Classical Heisenberg spins on the hcp lattice, with J₁, J₁′, J₂, J₄′ and J₅

The infinite hcp lattice consists of the integer points (x, y, z) with x − y ≡ 0 mod 3 for even z and x − y ≡ 1 mod 3 for odd z, with metric R² = x² + xy + y² + 2z². Each site has a classical unit vector S in three dimensions, and H = Σ J Sᵢ·Sⱼ, counting each pair once, with couplings labelled by symmetry class.

class | R² | example | pairs per site
1 | 3 | (0,0,0) to (1,1,0), Δz = 0 | 3
1′ | 3 | (0,0,0) to (1,0,1), Δz = ±1 | 3
2 | 6 | (0,0,0) to (0,2,1) | 3
4′ | 9 | (0,0,0) to (3,0,0), Δz = 0 | 3
5 | 11 | (0,0,0) to (1,1,2) | 6

Bound the ground-state energy per site, E₀, for (J₁, J₁′, J₂, J₄′, J₅) = (6, 5, 3, 2, 2), (3, 2, 1, −1, −1), (12, −5, −8, 6, 5) and (−8, 2, −3, 2, −1).

The Luttinger–Tisza method relaxes |S| = 1 on every site to ⟨|S|²⟩ = 1 on average. The energy is then a quadratic form in Fourier modes, so E₀ ≥ min λ(k), where λ is the lowest eigenvalue of Λ = ½ Σ J e^(ik·r), summed over the separations r from one sublattice to another. Here k·r = ux + vy + wz, and the sublattices are those of (0,0,0) and (1,0,1). The nonzero upper entries are
Λ₁₁ = Λ₂₂ = J₁(cos(2u−v) + cos(u+v) + cos(u−2v)) + J₄′(cos 3u + cos(3u−3v) + cos 3v) + J₅(cos(2u−v+2w) + cos(2u−v−2w) + cos(u+v+2w) + cos(u+v−2w) + cos(u−2v+2w) + cos(u−2v−2w))
Λ₁₂ = (1/2)J₁′(e^(i(u+w)) + e^(i(u−w)) + e^(i(−v+w)) + e^(i(−v−w)) + e^(i(−u+v+w)) + e^(i(−u+v−w))) + (1/2)J₂(e^(i(2u−2v+w)) + e^(i(2u−2v−w)) + e^(i(2v+w)) + e^(i(2v−w)) + e^(i(−2u+w)) + e^(i(−2u−w)))

Symmetric points of the zone, with some exact eigenvalues, are:
k₁ = (0°, 0°, 0°): 3J₁ − 3J₁′ − 3J₂ + 3J₄′ + 6J₅, 3J₁ + 3J₁′ + 3J₂ + 3J₄′ + 6J₅
k₂ = (0°, 0°, 90°): 3J₁ + 3J₄′ − 6J₅ (×2)
k₃ = (120°, 0°, 0°): (6J₄′ − 3J₁ − 6J₅)/2 (×2)
k₄ = (60°, −60°, 0°): J₁′ − J₁ − 3J₂ − J₄′ − 2J₅, 3J₂ − J₁ − J₁′ − J₄′ − 2J₅
k₅ = (120°, 0°, 90°): (6J₄′ + 6J₅ − 3J₁)/2 (×2)
k₆ = (120°, 60°, 90°): 2J₅ − J₁ − J₄′ (×2)

For (6, 5, 3, 2, 2), in terms of each class's mean C = ⟨Sᵢ·Sⱼ⟩, the energy per site is E = 18C₁ + 15C₁′ + 9C₂ + 6C₄′ + 12C₅ ≥ −60. A squared sum of the spins a, b, c, … of a cluster is never negative, and averaging it over the cluster's symmetry images constrains these means. Brackets give the classes of its pairs.
On the tetrahedron a (0,0,0), b (3,0,0), c (0,3,0), d (1,1,2) [ab, ac, bc in class 4′; ad, bd, cd in 5], ⟨|a + b + c + d|²⟩ = 4 + 6C₄′ + 6C₅, so L₁ = 2 + 3C₄′ + 3C₅ ≥ 0.
On the tetrahedron a (0,0,0), b (3,0,0), c (1,1,0), d (2,−1,2) [ac, bc in 1; ab in 4′; ad, bd, cd in 5], ⟨|a + b + c + d|²⟩ = 4 + 4C₁ + 2C₄′ + 6C₅, so L₂ = 2 + 2C₁ + C₄′ + 3C₅ ≥ 0.
On the tetrahedron a (0,0,0), b (3,0,0), c (2,−1,2), d (1,1,2) [cd in 1; ab in 4′; ac, ad, bc, bd in 5], ⟨|a + b + c + d|²⟩ = 4 + 2C₁ + 2C₄′ + 8C₅, so L₃ = 2 + C₁ + C₄′ + 4C₅ ≥ 0.
On the regular octahedron a (0,0,0), b (1,1,0), c (−1,2,0), d (1,0,1), e (−1,1,1), f (0,2,1) [ab, ac, bc, de, df, ef in 1; ad, ae, bd, bf, ce, cf in 1′; af, be, cd in 2], ⟨|a + b + c + d + e + f|²⟩ = 6 + 12C₁ + 12C₁′ + 6C₂, so L₄ = 1 + 2C₁ + 2C₁′ + C₂ ≥ 0. So E + 16 = (5/4)L₁ + (3/4)L₂ + (3/2)L₃ + (15/2)L₄ + (3/2)(1 + C₂) ≥ 0.
In floating point, λ = 12, 12, −9, −16, 3, −4 at the symmetric points. The least found is −16, at k₄.
Collinear spins at azimuth k·r + φ on the site at r (one φ for each sublattice), with k = (180°, 180°, 0°), φ = (0°, 180°), all at polar angle 90° (as whenever none is given), have C = (−1/3, 1/3, −1, −1/3, −1/3) and E = −16. So E₀ = −16. Relative to the size of the upper bound, the gaps were 275% (bonds) and 0 (squares). The lower bound used only ⟨|S|²⟩ = 1, so it holds for every mode. The uniform mode has eigenvalue 60, so at magnetization M, E ≥ −16 + 76M², and a field h ≥ 152, which adds −hM, saturates the spins.

For (3, 2, 1, −1, −1), E = 9C₁ + 6C₁′ + 3C₂ − 3C₄′ − 6C₅ ≥ −27.
On (0,0,0), (−1,2,0), (1,1,2) [ab in 1; ac, bc in 5], L₅ = ⟨|a + b − c|²⟩ = 3 + 2C₁ − 4C₅ ≥ 0. So E + 21/2 = 3L₄ + (3/2)L₅ + 3(1 − C₄′) ≥ 0.
Here λ = −9, 12, −9/2, −1, −21/2, −4 at the symmetric points. The least found is −21/2, at k₅.
Coplanar spins with k = (120°, 0°, 90°), φ = (0°, 0°) have C = (−1/2, 0, 0, 1, 1/2) and E = −21/2. So E₀ = −21/2. The gaps were 157% (bonds) and 0 (squares).

For (12, −5, −8, 6, 5), E = 36C₁ − 15C₁′ − 24C₂ + 18C₄′ + 30C₅ ≥ −123.
On the square a (0,0,0), b (1,1,0), c (−1,1,1), d (0,2,1) [ab, cd in 1; ac, bd in 1′; ad, bc in 2], ⟨|c + d − a − b|²⟩ = 4 + 4C₁ − 4C₁′ − 4C₂, so L₆ = 1 + C₁ − C₁′ − C₂ ≥ 0.
On the centred triangle a (0,0,0), b (3,0,0), c (1,1,0), d (0,3,0) [ac, bc, cd in 1; ab, ad, bd in 4′], ⟨|a + b + c + d|²⟩ = 4 + 6C₁ + 6C₄′, so L₇ = 2 + 3C₁ + 3C₄′ ≥ 0. So E + 47 = (7/4)L₁ + (33/4)L₂ + 15L₆ + (3/2)L₇ + 9(1 − C₂) ≥ 0.
Here λ = 45, 24, −15, −47, 15, −8 at the symmetric points. The least found is −47, at k₄.
Collinear spins with k = (60°, −60°, 0°), φ = (0°, 120°) have C = (−1/3, −1/3, 1, −1/3, −1/3) and E = −47. So E₀ = −47. The gaps were 162% (bonds) and 0 (squares).

For (−8, 2, −3, 2, −1), E = −24C₁ + 6C₁′ − 9C₂ + 6C₄′ − 6C₅ ≥ −51.
On (0,0,0), (3,0,0), (1,1,0) [ac, bc in 1; ab in 4′], ⟨|2c − a − b|²⟩ = 6 − 8C₁ + 2C₄′, so L₈ = 3 − 4C₁ + C₄′ ≥ 0.
On (0,0,0), (3,0,0), (1,1,2) [ab in 4′; ac, bc in 5], ⟨|a + b − 2c|²⟩ = 6 + 2C₄′ − 8C₅, so L₉ = 3 + C₄′ − 4C₅ ≥ 0.
On the sites of L₆, ⟨|a − b + c − d|²⟩ = 4 − 4C₁ + 4C₁′ − 4C₂, so L₁₀ = 1 − C₁ + C₁′ − C₂ ≥ 0. So E + 27 = (9/2)L₈ + (3/2)L₉ + 6L₁₀ + 3(1 − C₂) ≥ 0.
Here λ = −27, −12, 21, −3, 15, 4 at the symmetric points. The least found is −27, at k₁.
Collinear spins with k = (0°, 0°, 0°), φ = (0°, 0°) have C = (1, 1, 1, 1, 1) and E = −27. So E₀ = −27. The gaps were 89% (bonds) and 0 (squares).